Replacing the long-range repulsion in an acyclic C₁₁H₁₃ non-Kekulé triradical by a short-range lower bound

The molecule is C₁₁H₁₃, with the SMILES [CH2]C(=C)C=CC=C([CH2])C([CH2])=C. Its 11 carbons, numbered in that order, have one π orbital each, and the 10 bonds are 1–2–3, 4–5–6–7–8, 9–10, 2–4, 7–9 and 9–11. The Hamiltonian is H = −t Σ hᵢⱼ + U Σ nᵢ↑nᵢ↓ + Σ Vᵢⱼ(nᵢ − 1)(nⱼ − 1), where hᵢⱼ = Σσ (c†ᵢσ cⱼσ + h.c.) hops along a bond. Here t = 2.4 eV and U = 11.13 eV. The geometry is idealized as flat, with bonds of 1.4 Å and 120° angles; 1–2–4–5, 2–4–5–6, 4–5–6–7, 5–6–7–9 and 6–7–9–10 are trans. The last sum has each pair of atoms once. At r Å apart, Vᵢⱼ is the Mataga–Nishimoto form U/(1 + Ur/14.4) rounded to 0.01 eV, which at the shortest distances gives 5.35 eV at 1.40 Å, 3.87 eV at 2.425 Å and 3.52 eV at 2.80 Å.

E₀ is the lowest energy of this finite Pariser–Parr–Pople model with 11 π electrons. How much of the repulsion can a short-range model keep, while staying below it as an operator?

Bounds are rounded outwards (lower ones down, upper ones up), and the uniform repulsion W is rounded down. Errors come from the printed numbers.

Up to one-body terms the repulsion is ½Σᵢⱼ Vᵢⱼnᵢnⱼ, with Vᵢᵢ = U. Some of its rows are:
atom 1: 11.13, 5.35, 3.87, 3.87, 2.88, 2.34, 1.95, 1.87, 1.68, 1.47, 1.65
atom 2: 5.35, 11.13, 5.35, 5.35, 3.87, 2.88, 2.34, 2.27, 1.95, 1.68, 1.87
atom 3: 3.87, 5.35, 11.13, 3.87, 3.52, 2.62, 2.27, 2.34, 1.87, 1.65, 1.74
atom 4: 3.87, 5.35, 3.87, 11.13, 5.35, 3.87, 2.88, 2.62, 2.34, 1.95, 2.27
atom 5: 2.88, 3.87, 3.52, 5.35, 11.13, 5.35, 3.87, 3.52, 2.88, 2.34, 2.62
atom 6: 2.34, 2.88, 2.62, 3.87, 5.35, 11.13, 5.35, 3.87, 3.87, 2.88, 3.52

Put xᵢ = nᵢ − 1, so that Σxᵢ = 0; all eigenvalues below are on such neutral vectors. If V − W is positive semidefinite on them, dropping ½x·(V − W)x can only lower the energy. This is Onsager's argument, and it leaves the repulsion W and a one-body potential. The simpler model's ground state, tried in the full H, also gives an upper bound. A uniform on-site W can be as large as V's least eigenvalue, 4.610 eV, whose charge pattern is (0.02, −0.10, 0.05, 0.12, −0.24, 0.37, −0.60, 0.25, 0.52, −0.19, −0.21). With W = 4.61 eV, the dropped term's mean in H's numerical ground state is spread over V's eigenvectors as follows.

eigenvalue v | ⟨x²⟩ along it | ½(v − 4.61)⟨x²⟩
4.610 | 0.5167 | 0.000
4.814 | 0.4847 | 0.049
5.220 | 0.4429 | 0.135
5.872 | 0.3945 | 0.249
6.442 | 0.2553 | 0.234
7.201 | 0.1928 | 0.250
7.337 | 0.1984 | 0.271
8.529 | 0.1360 | 0.266
10.669 | 0.0721 | 0.218
18.061 | 0.0303 | 0.204

A small semidefinite program then chooses, for each of three ranges, a W that is positive semidefinite on neutral vectors and makes that mean nearly least, and V − W ⪰ 0 is checked exactly after rounding. The table has each entry where some W isn't 0.

atom or pair | V | W on-site | W up to one bond | W up to two bonds
1 | 11.13 | 7.31 | 6.58 | 10.03
2 | 11.13 | 3.76 | 6.70 | 8.84
3 | 11.13 | 6.80 | 7.11 | 8.63
4 | 11.13 | 5.61 | 6.34 | 8.14
5 | 11.13 | 3.70 | 5.65 | 5.69
6 | 11.13 | 5.39 | 5.76 | 6.67
7 | 11.13 | 3.66 | 6.16 | 7.50
8 | 11.13 | 6.38 | 6.74 | 7.51
9 | 11.13 | 3.79 | 5.60 | 7.31
10 | 11.13 | 6.25 | 6.69 | 6.49
11 | 11.13 | 6.27 | 6.62 | 6.56
1–2 | 5.35 | 0 | 1.24 | 3.71
2–3 | 5.35 | 0 | 1.23 | 3.06
2–4 | 5.35 | 0 | 1.06 | 2.83
4–5 | 5.35 | 0 | 0.71 | 1.26
5–6 | 5.35 | 0 | 0.53 | 0.88
6–7 | 5.35 | 0 | 0.71 | 1.66
7–8 | 5.35 | 0 | 0.95 | 1.91
7–9 | 5.35 | 0 | 0.73 | 1.91
9–10 | 5.35 | 0 | 0.62 | 1.32
9–11 | 5.35 | 0 | 0.54 | 1.39
1–3 | 3.87 | 0 | 0 | 2.18
1–4 | 3.87 | 0 | 0 | 1.98
2–5 | 3.87 | 0 | 0 | 0.28
3–4 | 3.87 | 0 | 0 | 1.44
4–6 | 3.87 | 0 | 0 | 0.36
5–7 | 3.87 | 0 | 0 | 0.12
6–8 | 3.87 | 0 | 0 | 0.73
6–9 | 3.87 | 0 | 0 | 0.53
7–10 | 3.87 | 0 | 0 | 0.45
7–11 | 3.87 | 0 | 0 | 0.54
8–9 | 3.87 | 0 | 0 | 0.59
10–11 | 3.87 | 0 | 0 | −0.15

Each interacting model's energy is certified by Barta's inequality in Lieb's cone of spin-reflection-positive states, in about 4.4 s. The best determinant found gives −15.790 eV, which is 1.548 eV above the last row's upper bound. Errors are measured from that bound, as shares of this correlation energy.

W | largest eigenvalue of V − W | dropped term's mean in H's state | Σ⟨nᵢ↑nᵢ↓⟩ in the simpler model | E₀ ≥ | E₀ ≤ | lower bound's error
none (Hartree) | 18.06 | 8.154 | degenerate | −28.673 | – | 732%
uniform on-site | 13.45 | 1.876 | 1.61 | −19.465 | −17.038 | 137%
on-site | 12.84 | 1.345 | 1.51 | −18.839 | −17.151 | 97%
up to one bond | 10.02 | 0.613 | 1.44 | −17.995 | −17.289 | 42%
up to two bonds | 5.71 | 0.342 | 1.40 | −17.695 | −17.323 | 23%
all of V | 0.00 | 0.000 | 1.36 | −17.339 | −17.338 | –

Cutting V off in the fluctuations x, while keeping the one-body potential, isn't safe. Taking U alone or U and the bonds' Vᵢⱼ as W leaves least eigenvalues of −6.52 and −7.70 eV in V − W, and gives energies of about −11.933 and −17.194 eV, both above E₀.